Ising sawtooth chain, with J₁, J₂, J₃, J₄, J₅ and h

Each cell of an infinite sawtooth chain has spins a and b, each ±1. A prime marks a spin of the previous cell, and a double prime one of the cell before that. The energy is the sum over cells of w = J₁aa′ + J₂(ab + ab′) + J₃aa″ + J₄bb″ + J₅(ba′ + ab″) − h(a + b). Bound the least energy per cell, E₀, over all sequences, for (J₁, J₂, J₃, J₄, J₅, h) = (2, −1, 1, 2, 2, 4), (2, 2, 1, 2, 1, 5) and (1, 2, 2, 1, 1, 3).

Write a cell (a, b) as U = ++, X = +−, Y = −+ or D = −−. A sequence is a walk v → v′ on 16 states, the last two cells, and w(x) is the cost of appending x. For any function u, u(v′) − u(v) telescopes, so E₀ ≥ min [w + u(v′) − u(v)] over all steps. Any cycle's mean cost is an upper bound, and the best u reaches the minimum mean cycle.

For (2, −1, 1, 2, 2, 4), no step is cheaper than appending U to DY, so E₀ ≥ −2 − 2 − 1 − 2 − 4 − 8 = −19. Let fₖ(v) = min [w + fₖ₋₁(v′)], with f₀ = 0, be the least cost of k steps from v.

v | w(U) | w(X) | w(Y) | w(D) | f₁ | f₂ | f₃ | f₄ | f₅ | f₆
UU | −1 | 1 | 1 | −1 | −1 | −8 | −21 | −28 | −29 | −40
UX | 1 | 3 | −1 | −3 | −3 | −18 | −29 | −30 | −37 | −50
UY | −9 | 1 | 1 | 7 | −9 | −12 | −15 | −28 | −39 | −40
UD | −7 | 3 | −1 | 5 | −7 | −20 | −23 | −26 | −39 | −50
XU | −9 | 1 | 1 | 7 | −9 | −10 | −17 | −30 | −37 | −38
XX | −7 | 3 | −1 | 5 | −7 | −18 | −21 | −24 | −37 | −48
XY | −17 | 1 | 1 | 15 | −17 | −20 | −23 | −36 | −47 | −48
XD | −15 | 3 | −1 | 13 | −15 | −26 | −27 | −34 | −47 | −54
YU | −3 | −1 | 3 | 1 | −3 | −6 | −19 | −30 | −31 | −38
YX | −1 | 1 | 1 | −1 | −1 | −16 | −27 | −28 | −35 | −48
YY | −11 | −1 | 3 | 9 | −11 | −14 | −17 | −30 | −41 | −42
YD | −9 | 1 | 1 | 7 | −9 | −20 | −21 | −28 | −41 | −48
DU | −11 | −1 | 3 | 9 | −11 | −12 | −19 | −32 | −39 | −40
DX | −9 | 1 | 1 | 7 | −9 | −18 | −19 | −26 | −39 | −46
DY | −19 | −1 | 3 | 17 | −19 | −22 | −25 | −38 | −49 | −50
DD | −17 | 1 | 1 | 15 | −17 | −28 | −29 | −36 | −49 | −56

Cutting the walk into free pieces of k steps gives E₀ ≥ min fₖ/k = −19, −14, −29/3, −19/2, −49/5, −28/3. Karp's algorithm finds the cycle (UUDYUXD), which gives E₀ ≤ −51/7, leaving gaps of 53%, 30%, 11%, 9.9%, 11%, 9.2%. Gaps are relative to the full range of the energy per cell, from the minimum to the maximum mean cycle, 156/7. Take u = min [fₖ + (51/7)k] over k = 0 to 6. Then no excess Δ = w + u(v′) − u(v) + 51/7 is negative:

v | u | Δ(U) | Δ(X) | Δ(Y) | Δ(D)
UU | 0 | 44/7 | 8/7 | 40/7 | 0
UX | −50/7 | 96/7 | 92/7 | 20/7 | 0
UY | −18/7 | 0 | 40/7 | 44/7 | 80/7
UD | −44/7 | 20/7 | 92/7 | 0 | 36/7
XU | −12/7 | 0 | 20/7 | 52/7 | 68/7
XX | −30/7 | 20/7 | 72/7 | 0 | 36/7
XY | −74/7 | 0 | 96/7 | 100/7 | 192/7
XD | −80/7 | 0 | 128/7 | 36/7 | 128/7
YU | −6/7 | 36/7 | 0 | 60/7 | 20/7
YX | −36/7 | 68/7 | 64/7 | 20/7 | 0
YY | −32/7 | 0 | 40/7 | 72/7 | 108/7
YD | −38/7 | 0 | 72/7 | 8/7 | 44/7
DU | −26/7 | 0 | 20/7 | 80/7 | 96/7
DX | −24/7 | 0 | 52/7 | 8/7 | 44/7
DY | −88/7 | 0 | 96/7 | 128/7 | 220/7
DD | −94/7 | 0 | 128/7 | 64/7 | 156/7

Δ vanishes along XD → DU → UU → UD → DY → YU → UX → XD, which repeats (UUDYUXD), so E₀ = (6J₂ − J₁ − 5J₃ − 5J₄ − 10J₅ − 2h)/7 = −51/7. No other cycle ties. A cheapest fault, …(UUDYUXD) UUXD (UUDYUXD)…, pays 8/7 on UU → UX. Now vary h ≥ 0 alone. As E₀ is concave, certificates at the crossings and limits (not shown) prove the whole table.

a ground state | E₀ | range
(UXD) | −19/3 | 0 ≤ h ≤ 2/3
(UUDYUXD) | (−43 − 2h)/7 | 2/3 ≤ h ≤ 16/3
(UUXD) | (−10 − h)/2 | 16/3 ≤ h ≤ 8
(U) | 7 − 2h | h ≥ 8

For (2, 2, 1, 2, 1, 5), no step is cheaper than appending U to DD, so E₀ ≥ −2 − 1 − 2 − 2 − 10 = −17.

v | w(U) | w(X) | w(Y) | w(D) | f₁ | f₂ | f₃ | f₄
UU | 1 | 1 | −5 | 3 | −5 | −10 | −15 | −20
UX | −3 | −3 | −1 | 7 | −3 | −12 | −19 | −24
UY | −5 | −1 | −3 | 9 | −5 | −10 | −15 | −22
UD | −9 | −5 | 1 | 13 | −9 | −16 | −23 | −28
XU | −5 | 3 | −7 | 9 | −7 | −12 | −17 | −22
XX | −9 | −1 | −3 | 13 | −9 | −16 | −21 | −26
XY | −11 | 1 | −5 | 15 | −11 | −14 | −19 | −24
XD | −15 | −3 | −1 | 19 | −15 | −22 | −27 | −32
YU | −1 | −1 | −3 | 5 | −3 | −8 | −13 | −20
YX | −5 | −5 | 1 | 9 | −5 | −14 | −21 | −26
YY | −7 | −3 | −1 | 11 | −7 | −10 | −17 | −24
YD | −11 | −7 | 3 | 15 | −11 | −18 | −25 | −30
DU | −7 | 1 | −5 | 11 | −7 | −12 | −17 | −22
DX | −11 | −3 | −1 | 15 | −11 | −18 | −23 | −28
DY | −13 | −1 | −3 | 17 | −13 | −16 | −21 | −26
DD | −17 | −5 | 1 | 21 | −17 | −24 | −29 | −34

So E₀ ≥ min fₖ/k = −17, −12, −29/3, −17/2. Karp's algorithm finds the cycle (UYXX), which gives E₀ ≤ −11/2, leaving gaps of 43%, 25%, 16%, 11%. Gaps are relative to the full range, 53/2. Take u = min [fₖ + (11/2)k] over k = 0 to 4. Then no excess Δ = w + u(v′) − u(v) + 11/2 is negative:

v | u | Δ(U) | Δ(X) | Δ(Y) | Δ(D)
UU | 0 | 13/2 | 4 | 1/2 | 2
UX | −5/2 | 7/2 | 0 | 3/2 | 4
UY | 0 | 1/2 | 0 | 1/2 | 6
UD | −13/2 | 3/2 | 0 | 11/2 | 12
XU | −3/2 | 2 | 15/2 | 0 | 19/2
XX | −5 | 0 | 9/2 | 2 | 25/2
XY | −11/2 | 0 | 15/2 | 4 | 35/2
XD | −11 | 0 | 13/2 | 8 | 45/2
YU | 0 | 9/2 | 2 | 5/2 | 4
YX | −9/2 | 7/2 | 0 | 11/2 | 8
YY | −2 | 1/2 | 0 | 9/2 | 10
YD | −17/2 | 3/2 | 0 | 19/2 | 16
DU | −3/2 | 0 | 11/2 | 2 | 23/2
DX | −7 | 0 | 9/2 | 6 | 33/2
DY | −15/2 | 0 | 15/2 | 8 | 43/2
DD | −13 | 0 | 13/2 | 12 | 53/2

Δ vanishes along XX → XU → UY → YX → XX, which repeats (UYXX), so E₀ = (2J₅ − 2J₂ − 2J₄ − h)/2 = −11/2. No other cycle ties. A cheapest fault, …(UYXX) UYYXX (UYXX)…, pays 1/2 on UY → YY. Now vary h ≥ 0 alone.

a ground state | E₀ | range
(UYDX) | −4 | 0 ≤ h ≤ 3/2
(UYYXX) | (−17 − 2h)/5 | 3/2 ≤ h ≤ 4
(UYXX) | (−6 − h)/2 | 4 ≤ h ≤ 20/3
(UUYUXX) | (1 − 3h)/3 | 20/3 ≤ h ≤ 8
(UUY) | (9 − 4h)/3 | 8 ≤ h ≤ 12
(U) | 11 − 2h | h ≥ 12

For (1, 2, 2, 1, 1, 3), no step is cheaper than appending U to DD, so E₀ ≥ −1 − 2 − 1 − 2 − 6 = −12.

v | w(U) | w(X) | w(Y) | w(D) | f₁ | f₂ | f₃ | f₄
UU | 4 | 2 | −6 | 0 | −6 | −12 | −16 | −20
UX | 0 | −2 | −2 | 4 | −2 | −8 | −12 | −18
UY | 0 | 2 | −6 | 4 | −6 | −10 | −14 | −18
UD | −4 | −2 | −2 | 8 | −4 | −10 | −16 | −22
XU | 0 | 2 | −6 | 4 | −6 | −12 | −16 | −20
XX | −4 | −2 | −2 | 8 | −4 | −10 | −16 | −20
XY | −4 | 2 | −6 | 8 | −6 | −10 | −14 | −18
XD | −8 | −2 | −2 | 12 | −8 | −12 | −18 | −24
YU | 0 | −2 | −2 | 4 | −2 | −8 | −12 | −16
YX | −4 | −6 | 2 | 8 | −6 | −10 | −16 | −22
YY | −4 | −2 | −2 | 8 | −4 | −8 | −12 | −18
YD | −8 | −6 | 2 | 12 | −8 | −14 | −20 | −26
DU | −4 | −2 | −2 | 8 | −4 | −10 | −16 | −20
DX | −8 | −6 | 2 | 12 | −8 | −14 | −20 | −24
DY | −8 | −2 | −2 | 12 | −8 | −10 | −16 | −20
DD | −12 | −6 | 2 | 16 | −12 | −16 | −22 | −28

So E₀ ≥ min fₖ/k = −12, −8, −22/3, −7. Karp's algorithm finds the cycle (UYYXX), which gives E₀ ≤ −24/5, leaving gaps of 35%, 15%, 12%, 11%. Gaps are relative to the full range, 104/5. Take u = min [fₖ + (24/5)k] over k = 0 to 4. Then no excess Δ = w + u(v′) − u(v) + 24/5 is negative:

v | u | Δ(U) | Δ(X) | Δ(Y) | Δ(D)
UU | −12/5 | 44/5 | 46/5 | 0 | 22/5
UX | 0 | 12/5 | 6/5 | 8/5 | 4
UY | −6/5 | 6 | 26/5 | 0 | 16/5
UD | −14/5 | 2 | 0 | 12/5 | 34/5
XU | −12/5 | 24/5 | 46/5 | 0 | 42/5
XX | −8/5 | 0 | 14/5 | 16/5 | 48/5
XY | −6/5 | 2 | 26/5 | 0 | 36/5
XD | −24/5 | 0 | 2 | 22/5 | 64/5
YU | 0 | 12/5 | 14/5 | 8/5 | 6
YX | −14/5 | 6/5 | 0 | 42/5 | 54/5
YY | 0 | 4/5 | 0 | 14/5 | 6
YD | −34/5 | 2 | 0 | 52/5 | 74/5
DU | −8/5 | 0 | 22/5 | 16/5 | 58/5
DX | −28/5 | 0 | 14/5 | 56/5 | 88/5
DY | −16/5 | 0 | 16/5 | 6 | 66/5
DD | −44/5 | 0 | 2 | 62/5 | 104/5

Δ vanishes along XX → XU → UY → YY → YX → XX, which repeats (UYYXX), so E₀ = (J₁ − 6J₂ − 3J₃ − 3J₄ + 2J₅ − 2h)/5 = −24/5. No other cycle ties. A cheapest fault, …(UYYXX) UYYXUYYXX (UYYXX)…, pays 6/5 on YX → XU. Now vary h ≥ 0 alone.

a ground state | E₀ | range
(UYDX) | −4 | 0 ≤ h ≤ 1
(UYYXX) | (−18 − 2h)/5 | 1 ≤ h ≤ 13/3
(UUYY) | −1 − h | 13/3 ≤ h ≤ 9
(UUY) | (6 − 4h)/3 | 9 ≤ h ≤ 12
(U) | 10 − 2h | h ≥ 12